A two-dimensional donor with Rashba coupling, in a Zeeman field

In effective atomic units, H = ½p² + 1.5(σ_xp_y − σ_yp_x) − ½σ_z − 1/r, with Pauli matrices σ. Enclose E, the lowest level with J_z = L_z + σ_z/2 = 3/2, in the 2D continuum.

Bounds, including intermediate ones, are rounded outwards (lower ones down, upper ones up), and each ε up to which W ≥ 0 is proved is rounded down. Gaps and percentages come from the printed numbers.

Without the attraction, H₀ has the lowest band ½p² − √((1.5p_y)² + (1.5p_x)² + 0.5²). At its minimum the spin makes an angle with the field whose cosine is 2/9, and the energy is E₀ = −1.5²/2 − 0.5²/4.5 = −85/72.

Absorbing the coupling into a matrix gauge field costs at most (2.25 + 2.25)/2, so the diamagnetic inequality gives E ≥ −2 − 2.25 − 0.5 = −4.75. Giving 0.155p² to the attraction puts its lowest level in this sector, n = 3/2, at −(2/9)/0.31. Then the band of H₀ − 0.155p² starts at −1.5²/1.38 − 0.69·0.5²/4.5 ≥ −1.6688. Together, E ≥ −2.3857. From above, the trial function r e^(−λr) with n, m, spin = 3/2, 1, ↑ has ⟨H⟩ = 0.5λ² − (2/3)λ − 0.5, and λ = 0.67 gives E ≤ −0.7222.

To prove E ≥ ε, show that H − ε has no negative eigenvalue. For a share t of the kinetic energy, write H − ε = [t(p² + λ²)/2 − 1/r] + W. The bracket is diagonal in the Sturmians, which are Coulomb functions with the common exponent λ and ⟨1/r⟩ = 1. Its entries are tλn − 1, with n = radial nodes + |m| + ½, so only the first few are negative. If W ≥ 0, then W ≥ WP(PWP)⁻¹PW for any projector P (Aronszajn), and with P on a few Sturmians that leaves a finite matrix. For one function φ, with w = ⟨s, Wφ⟩ on each Sturmian s, the determinant changes sign, so that one negative eigenvalue is lifted, if ⟨φ, Wφ⟩ + Σw²/(tλn − 1) < 0. Sturmians left out of a table have w = 0.

Take t = 0.274, λ = 2 and ε = −2.14. Then the band of H₀ − 0.137p² starts at −1.5²/1.452 − 0.726·0.5²/4.5 ≥ −1.58993. That is at least ε + tλ²/2 = −1.592, so W ≥ 0. For the single Sturmian φ with n, m, spin = 3/2, 1, ↑,
  Wφ = [2.178/r + 0.14 + 1.5(σ_xp_y − σ_yp_x) − ½σ_z]φ.
The table has each operator's element between s and φ at λ = 1. By scaling, w is their sum with the weights 0.14/2 = 0.07, 1.5 and −0.5/2 = −0.25, plus 2.178 for s = φ.
s (n, m, spin) | overlap | σ_xp_y − σ_yp_x | σ_z | w | tλn − 1 | w²/(tλn − 1)
3/2, 1, ↑ | 3/2 | 0 | 3/2 | 1.908 | −0.178 | −20.45
5/2, 1, ↑ | −√3/2 | 0 | −√3/2 | 0.1559 | 0.37 | 0.06569
5/2, 2, ↓ | 0 | √3 | 0 | 2.598 | 0.37 | 18.24
The last column and ⟨φ, Wφ⟩ = 1.908 add up to −0.24 < 0. That lifts the bracket's only negative entry, so E ≥ −2.14.

A mixture φ = Σ c·s does better, at t = 0.23, λ = 2 and ε = −1.993. Then the band of H₀ − 0.115p² starts at −1.5²/1.54 − 0.77·0.5²/4.5 ≥ −1.50382. That covers ε + tλ²/2 = −1.533. With ⟨X⟩ for ⟨s, Xφ⟩ at λ = 2,
  w = ⟨s, Wφ⟩ = 1.54·n·c − 0.007⟨1⟩ + 1.5⟨σ_xp_y − σ_yp_x⟩ − 0.5⟨σ_z⟩.
s (n, m, spin) | c | ⟨1⟩ | ⟨σ_xp_y − σ_yp_x⟩ | ⟨σ_z⟩ | w | tλn − 1 | w²/(tλn − 1)
3/2, 1, ↑ | 20 | 15.4330 | −20.7846 | 15.4330 | 7.1986 | −0.31 | −167.16
5/2, 1, ↑ | −1 | −7.788934 | 0 | −7.788934 | 0.098990 | 0.15 | 0.0653
5/2, 2, ↓ | −12 | −15.0000 | 36.7623 | 15.0000 | 1.5485 | 0.15 | 15.986
7/2, 1, ↑ | −3 | −4.54289 | 11.2239 | −4.54289 | 2.9691 | 0.61 | 14.452
7/2, 2, ↓ | 0 | 5.84218 | −2.23607 | −5.84218 | −0.47391 | 0.61 | 0.368
9/2, 1, ↑ | 0 | 2.9047 | 0 | 2.9047 | −1.4727 | 1.07 | 2.0270
9/2, 2, ↓ | 1 | 2.2500 | −8.2158 | −2.2500 | −4.2845 | 1.07 | 17.156
11/2, 1, ↑ | 0 | 0 | −1.73205 | 0 | −2.5981 | 1.53 | 4.4118
11/2, 2, ↓ | 0 | −1.14564 | 0 | 1.14564 | −0.56480 | 1.53 | 0.208
Here Σ cw = 112.1 and the last column sums to −112.5. Their total is negative, so E ≥ −1.993.

Now P takes all Sturmians with n ≤ N. The upper bound is Rayleigh–Ritz's in the same shells, with its own λ, and both are checked in interval arithmetic.
N | functions | λ | t | lower | upper | gap/binding | seconds, given λ
3/2 | 1 | 2.1 | 0.26 | −2.15 | −0.7 | 1.8 | 0.009
5/2 | 3 | 2 | 0.247 | −2.033 | −1.87 | 0.20 | 0.01
7/2 | 5 | 2.2 | 0.215 | −1.998 | −1.942 | 0.070 | 0.01
11/2 | 9 | 2.2 | 0.21 | −1.9800 | −1.9754 | 0.0058 | 0.009
15/2 | 13 | 2.2 | 0.21 | −1.978534 | −1.97825 | 3.6e-4 | 0.009
21/2 | 19 | 2.2 | 0.21 | −1.9784407 | −1.9784357 | 6.3e-6 | 0.01
29/2 | 27 | 2.2 | 0.21 | −1.978439005 | −1.978438988 | 2.1e-8 | 0.009
λ and t are only roughly tuned in each row, so a row can do worse than an earlier bound. The binding energy obeys 0.797883432 ≤ E₀ − E ≤ 0.797883450, and relative gaps use its lower end. The earlier lower bounds fall short of the best upper one by 347% (diamagnetic inequality), 51% (shared kinetic energy), 20% (one-function projection) and 1.8% (mixture).

Perturbation theory from −2/9 adds −0.5 at first order, and −4.5 (|m| = 2) at second order. Its total, −5.22, is below the best lower bound by 406% of the binding energy.

At N = 15/2 and λ = 2.2, a small t leaves more Sturmians with tλn < 1, and a large t makes W ≥ 0 fail sooner:
t | 1/(tλ) | W ≥ 0 is proved up to ε = | lower
0.02 | 22.7 | −1.2509 | none found
0.05 | 9.09 | −1.3580 | none found
0.1 | 4.55 | −1.5420 | −1.9797
0.21 | 2.16 | −1.9762 | −1.978534
0.41 | 1.11 | −2.9318 | −2.933

The best Ritz function's moments (uncertified), with the first trial's in brackets, are ⟨1/r⟩ ≈ 1.03 (0.447), ⟨r⟩ ≈ 1.20 (2.99), ⟨σ_xp_y − σ_yp_x⟩ ≈ −1.77 (0) and ⟨σ_z⟩ ≈ 0.267 (1.00). The weights of abs(m) = 1 and 2 are 0.6337 and 0.3663.

Varying a factor on the coupling:
factor | E₀ | binding at least | at most
0.3 | −0.5 | 0.30208 | 0.30209
0.7 | −0.6646 | 0.63169 | 0.63170
1 | −85/72 | 0.79788 | 0.79789
1.4 | −2.233 | 0.99814 | 0.99822

The sector's lowest level of H + gσ_z is concave in g, and its slope is the mean ⟨σ_z⟩. So the chords between lower bounds at ±g and E ≤ −1.978438988 enclose that mean.
g | lower at g | lower at −g | mean ≥ | ≤
0.1 | −1.953522314 | −2.006991287 | 0.249 | 0.286
0.01 | −1.975782759 | −1.981131612 | 0.2656 | 0.2693
0.002 | −1.977904845 | −1.978974619 | 0.26707 | 0.26782